An exotic atom with one τ⁻, one p̄, one K⁻ and two π⁻ around a charge 5

One τ⁻, one p̄, one K⁻ and two π⁻, with masses rounded to 13, 6.7, 7/2 and 1, move in the continuum around a fixed point charge, with Coulomb forces alone: H = Σ (pᵢ²/(2mᵢ) − 5/rᵢ) + Σ 1/rᵢⱼ. The π⁻ are bosons. Bound the lowest energy E.

Final and intermediate bounds are rounded outwards (lower ones down, upper ones up). Gaps come from the printed bounds.

1. No repulsion. The 1s orbitals have exponents 65, 67/2, 35/2 and 5 and energies −325/2, −335/4, −175/4 and −25/2, so E ≥ −325/2 − 335/4 − 175/4 − 2·(25/2) = −315.

2. Pair projections. By Cauchy–Schwarz, 1/rᵢⱼ is at least 1/⟨rᵢⱼ⟩ times the projector on both being in 1s. For 1s exponents a and b, ⟨r⟩ = 3/(2a) + 3/(2b) − (3a² + 7ab + 3b²)/(2(a + b)³). With lengths in units of 1/5:
τ⁻p̄: ⟨r⟩ = 3/26 + 3/13.4 − (3·13² + 7·13·6.7 + 3·6.7²)/(2·19.7³) ≤ 0.2575, and 5/0.2575 ≥ 19.417
τ⁻K⁻: ⟨r⟩ = 3/26 + 3/7 − (3·13² + 7·13·(7/2) + 3·(7/2)²)/(2·(33/2)³) ≤ 0.4480, and 5/0.4480 ≥ 11.160
τ⁻π⁻: ⟨r⟩ = 3/26 + 3/2 − (3·13² + 7·13 + 3·1²)/(2·14³) ≤ 1.506, and 5/1.506 ≥ 3.320
p̄K⁻: ⟨r⟩ = 3/13.4 + 3/7 − (3·6.7² + 7·6.7·(7/2) + 3·(7/2)²)/(2·10.2³) ≤ 0.4944, and 5/0.4944 ≥ 10.113
p̄π⁻: ⟨r⟩ = 3/13.4 + 3/2 − (3·6.7² + 7·6.7 + 3·1²)/(2·7.7³) ≤ 1.522, and 5/1.522 ≥ 3.285
K⁻π⁻: ⟨r⟩ = 3/7 + 3/2 − (3·(7/2)² + 7·(7/2) + 3·1²)/(2·(9/2)³) ≤ 1.577, and 5/1.577 ≥ 3.170
π⁻π⁻: ⟨r⟩ = 35/16 ≤ 2.188, and 5/2.188 ≥ 2.285
Leaving 1s costs at least 121.87 for τ⁻, 62.81 for p̄, 32.81 for K⁻ and 9.37 for π⁻. The projectors commute, so it's enough to list the extra energy by how many of each species stay in 1s:
(1, 1, 1, 2): 19.417 + 11.160 + 2·3.320 + 10.113 + 2·3.285 + 2·3.170 + 2.285 = 62.525
(1, 1, 1, 1): 9.37 + 19.417 + 11.160 + 3.320 + 10.113 + 3.285 + 3.170 = 59.835
(1, 1, 1, 0): 2·9.37 + 19.417 + 11.160 + 10.113 = 59.43
(1, 1, 0, 2): 32.81 + 19.417 + 2·3.320 + 2·3.285 + 2.285 = 67.722
(1, 1, 0, 1): 32.81 + 9.37 + 19.417 + 3.320 + 3.285 = 68.202
(1, 1, 0, 0): 32.81 + 2·9.37 + 19.417 = 70.967
(1, 0, 1, 2): 62.81 + 11.160 + 2·3.320 + 2·3.170 + 2.285 = 89.235
(0, 1, 1, 2): 121.87 + 10.113 + 2·3.285 + 2·3.170 + 2.285 = 147.178
In all other cases the excitations alone cost more than the first row. The least is at (1, 1, 1, 0), so E ≥ −315 + 59.43 = −255.57.

3. A trial state. The orbital e^(−ar) has ⟨p²⟩ = a² and ⟨1/r⟩ = a, and repels e^(−br) by ab(a² + 3ab + b²)/(a + b)³. Use e^(−64r) for τ⁻, e^(−29r) for p̄, e^(−12r) for K⁻ and e^(−2r) for π⁻.
τ⁻: 64²/26 − 5·64 ≤ −162.46
p̄: 29²/13.4 − 5·29 ≤ −82.23
K⁻: 12²/7 − 5·12 ≤ −39.42
π⁻: 2²/2 − 5·2 = −8
τ⁻p̄: ⟨1/r⟩ = 64·29·(64² + 3·64·29 + 29²)/93³ ≤ 24.240
τ⁻K⁻: ⟨1/r⟩ = 64·12·(64² + 3·64·12 + 12²)/76³ ≤ 11.449
τ⁻π⁻: ⟨1/r⟩ = 64·2·(64² + 3·64·2 + 2²)/66³ ≤ 1.997
p̄K⁻: ⟨1/r⟩ = 29·12·(29² + 3·29·12 + 12²)/41³ ≤ 10.245
p̄π⁻: ⟨1/r⟩ = 29·2·(29² + 3·29·2 + 2²)/31³ ≤ 1.984
K⁻π⁻: ⟨1/r⟩ = 12·2·(12² + 3·12·2 + 2²)/14³ ≤ 1.925
π⁻π⁻: ⟨1/r⟩ = 5·2/8 = 1.25
E ≤ −162.46 − 82.23 − 39.42 − 2·8 + 24.240 + 11.449 + 2·1.997 + 10.245 + 2·1.984 + 2·1.925 + 1.25 ≤ −241.11.

Result: −255.57 ≤ E ≤ −241.11. The gap is 19.6% of the trial energy's rise above step 1, 73.89. The trial orbitals correspond to charges of about 4.92 for τ⁻, 4.33 for p̄, 3.43 for K⁻ and 2.00 for π⁻. Step 2 is limited by the escape of two π⁻ from 1s, which saves 3.095 against (1, 1, 1, 2).

Second case. One τ⁻, one p̄, one K⁻ and two π⁻, with masses rounded to 13, 6.7, 7/2 and 1, move in the continuum around a fixed point charge, with Coulomb forces alone: H = Σ (pᵢ²/(2mᵢ) − 12/rᵢ) + Σ 1/rᵢⱼ.

1. No repulsion. The 1s orbitals have exponents 156, 80.4, 42 and 12 and energies −936, −482.4, −252 and −72, so E ≥ −936 − 482.4 − 252 − 2·72 = −1814.4.

2. Pair projections. With lengths in units of 1/12:
τ⁻p̄: ⟨r⟩ = 3/26 + 3/13.4 − (3·13² + 7·13·6.7 + 3·6.7²)/(2·19.7³) ≤ 0.2575, and 12/0.2575 ≥ 46.60
τ⁻K⁻: ⟨r⟩ = 3/26 + 3/7 − (3·13² + 7·13·(7/2) + 3·(7/2)²)/(2·(33/2)³) ≤ 0.4480, and 12/0.4480 ≥ 26.78
τ⁻π⁻: ⟨r⟩ = 3/26 + 3/2 − (3·13² + 7·13 + 3·1²)/(2·14³) ≤ 1.506, and 12/1.506 ≥ 7.96
p̄K⁻: ⟨r⟩ = 3/13.4 + 3/7 − (3·6.7² + 7·6.7·(7/2) + 3·(7/2)²)/(2·10.2³) ≤ 0.4944, and 12/0.4944 ≥ 24.27
p̄π⁻: ⟨r⟩ = 3/13.4 + 3/2 − (3·6.7² + 7·6.7 + 3·1²)/(2·7.7³) ≤ 1.522, and 12/1.522 ≥ 7.88
K⁻π⁻: ⟨r⟩ = 3/7 + 3/2 − (3·(7/2)² + 7·(7/2) + 3·1²)/(2·(9/2)³) ≤ 1.577, and 12/1.577 ≥ 7.60
π⁻π⁻: ⟨r⟩ = 35/16 ≤ 2.188, and 12/2.188 ≥ 5.48
Leaving 1s costs at least 702 for τ⁻, 361.8 for p̄, 189 for K⁻ and 54 for π⁻.
(1, 1, 1, 2): 46.60 + 26.78 + 2·7.96 + 24.27 + 2·7.88 + 2·7.60 + 5.48 = 150.01
(1, 1, 1, 1): 54 + 46.60 + 26.78 + 7.96 + 24.27 + 7.88 + 7.60 = 175.09
(1, 1, 1, 0): 2·54 + 46.60 + 26.78 + 24.27 = 205.65
(1, 1, 0, 2): 189 + 46.60 + 2·7.96 + 2·7.88 + 5.48 = 272.76
(1, 0, 1, 2): 361.8 + 26.78 + 2·7.96 + 2·7.60 + 5.48 = 425.18
(0, 1, 1, 2): 702 + 24.27 + 2·7.88 + 2·7.60 + 5.48 = 762.71
In all other cases the excitations alone cost more than the first row. The least is at (1, 1, 1, 2), so E ≥ −1814.4 + 150.01 ≥ −1664.4.

3. A trial state. Use e^(−154r) for τ⁻, e^(−76r) for p̄, e^(−37r) for K⁻ and e^(−9r) for π⁻.
τ⁻: 154²/26 − 12·154 ≤ −935.8
p̄: 76²/13.4 − 12·76 ≤ −480.9
K⁻: 37²/7 − 12·37 ≤ −248.4
π⁻: 9²/2 − 12·9 = −67.5
τ⁻p̄: ⟨1/r⟩ = 154·76·(154² + 3·154·76 + 76²)/230³ ≤ 62.15
τ⁻K⁻: ⟨1/r⟩ = 154·37·(154² + 3·154·37 + 37²)/191³ ≤ 34.50
τ⁻π⁻: ⟨1/r⟩ = 154·9·(154² + 3·154·9 + 9²)/163³ ≤ 8.95
p̄K⁻: ⟨1/r⟩ = 76·37·(76² + 3·76·37 + 37²)/113³ ≤ 30.37
p̄π⁻: ⟨1/r⟩ = 76·9·(76² + 3·76·9 + 9²)/85³ ≤ 8.81
K⁻π⁻: ⟨1/r⟩ = 37·9·(37² + 3·37·9 + 9²)/46³ ≤ 8.38
π⁻π⁻: ⟨1/r⟩ = 5·9/8 ≤ 5.63
E ≤ −935.8 − 480.9 − 248.4 − 2·67.5 + 62.15 + 34.50 + 2·8.95 + 30.37 + 2·8.81 + 2·8.38 + 5.63 ≤ −1615.1.

Result: −1664.4 ≤ E ≤ −1615.1. The gap is 24.7% of the trial energy's rise above step 1, 199.3. The trial orbitals correspond to charges of about 11.8 for τ⁻, 11.3 for p̄, 10.6 for K⁻ and 9.00 for π⁻.

Third case. One τ⁻, one p̄, one K⁻ and two π⁻, with masses rounded to 13, 6.7, 7/2 and 1, move in the continuum around a fixed point charge, with Coulomb forces alone: H = Σ (pᵢ²/(2mᵢ) − 30/rᵢ) + Σ 1/rᵢⱼ.

1. No repulsion. The 1s orbitals have exponents 390, 201, 105 and 30 and energies −5850, −3015, −1575 and −450, so E ≥ −5850 − 3015 − 1575 − 2·450 = −11340.

2. Pair projections. With lengths in units of 1/30:
τ⁻p̄: ⟨r⟩ = 3/26 + 3/13.4 − (3·13² + 7·13·6.7 + 3·6.7²)/(2·19.7³) ≤ 0.2575, and 30/0.2575 ≥ 116.50
τ⁻K⁻: ⟨r⟩ = 3/26 + 3/7 − (3·13² + 7·13·(7/2) + 3·(7/2)²)/(2·(33/2)³) ≤ 0.4480, and 30/0.4480 ≥ 66.96
τ⁻π⁻: ⟨r⟩ = 3/26 + 3/2 − (3·13² + 7·13 + 3·1²)/(2·14³) ≤ 1.506, and 30/1.506 ≥ 19.92
p̄K⁻: ⟨r⟩ = 3/13.4 + 3/7 − (3·6.7² + 7·6.7·(7/2) + 3·(7/2)²)/(2·10.2³) ≤ 0.4944, and 30/0.4944 ≥ 60.67
p̄π⁻: ⟨r⟩ = 3/13.4 + 3/2 − (3·6.7² + 7·6.7 + 3·1²)/(2·7.7³) ≤ 1.522, and 30/1.522 ≥ 19.71
K⁻π⁻: ⟨r⟩ = 3/7 + 3/2 − (3·(7/2)² + 7·(7/2) + 3·1²)/(2·(9/2)³) ≤ 1.577, and 30/1.577 ≥ 19.02
π⁻π⁻: ⟨r⟩ = 35/16 ≤ 2.188, and 30/2.188 ≥ 13.71
Leaving 1s costs at least 4387.5 for τ⁻, 2261.2 for p̄, 1181.2 for K⁻ and 337.5 for π⁻.
(1, 1, 1, 2): 116.50 + 66.96 + 2·19.92 + 60.67 + 2·19.71 + 2·19.02 + 13.71 = 375.14
(1, 1, 1, 1): 337.5 + 116.50 + 66.96 + 19.92 + 60.67 + 19.71 + 19.02 = 640.28
(1, 1, 0, 2): 1181.2 + 116.50 + 2·19.92 + 2·19.71 + 13.71 = 1390.67
(1, 0, 1, 2): 2261.2 + 66.96 + 2·19.92 + 2·19.02 + 13.71 = 2419.75
(0, 1, 1, 2): 4387.5 + 60.67 + 2·19.71 + 2·19.02 + 13.71 = 4539.34
In all other cases the excitations alone cost more than the first row. The least is at (1, 1, 1, 2), so E ≥ −11340 + 375.14 ≥ −10964.9.

3. A trial state. Use e^(−390r) for τ⁻, e^(−196r) for p̄, e^(−100r) for K⁻ and e^(−27r) for π⁻.
τ⁻: 390²/26 − 30·390 = −5850
p̄: 196²/13.4 − 30·196 ≤ −3013.1
K⁻: 100²/7 − 30·100 ≤ −1571.4
π⁻: 27²/2 − 30·27 = −445.5
τ⁻p̄: ⟨1/r⟩ = 390·196·(390² + 3·390·196 + 196²)/586³ ≤ 159.49
τ⁻K⁻: ⟨1/r⟩ = 390·100·(390² + 3·390·100 + 100²)/490³ ≤ 92.53
τ⁻π⁻: ⟨1/r⟩ = 390·27·(390² + 3·390·27 + 27²)/417³ ≤ 26.79
p̄K⁻: ⟨1/r⟩ = 196·100·(196² + 3·196·100 + 100²)/296³ ≤ 81.03
p̄π⁻: ⟨1/r⟩ = 196·27·(196² + 3·196·27 + 27²)/223³ ≤ 26.26
K⁻π⁻: ⟨1/r⟩ = 100·27·(100² + 3·100·27 + 27²)/127³ ≤ 24.82
π⁻π⁻: ⟨1/r⟩ = 5·27/8 ≤ 16.88
E ≤ −5850 − 3013.1 − 1571.4 − 2·445.5 + 159.49 + 92.53 + 2·26.79 + 81.03 + 2·26.26 + 2·24.82 + 16.88 ≤ −10819.8.

Result: −10964.9 ≤ E ≤ −10819.8. The gap is 27.9% of the trial energy's rise above step 1, 520.2. The trial orbitals correspond to charges of about 30.0 for τ⁻, 29.3 for p̄, 28.6 for K⁻ and 27.0 for π⁻.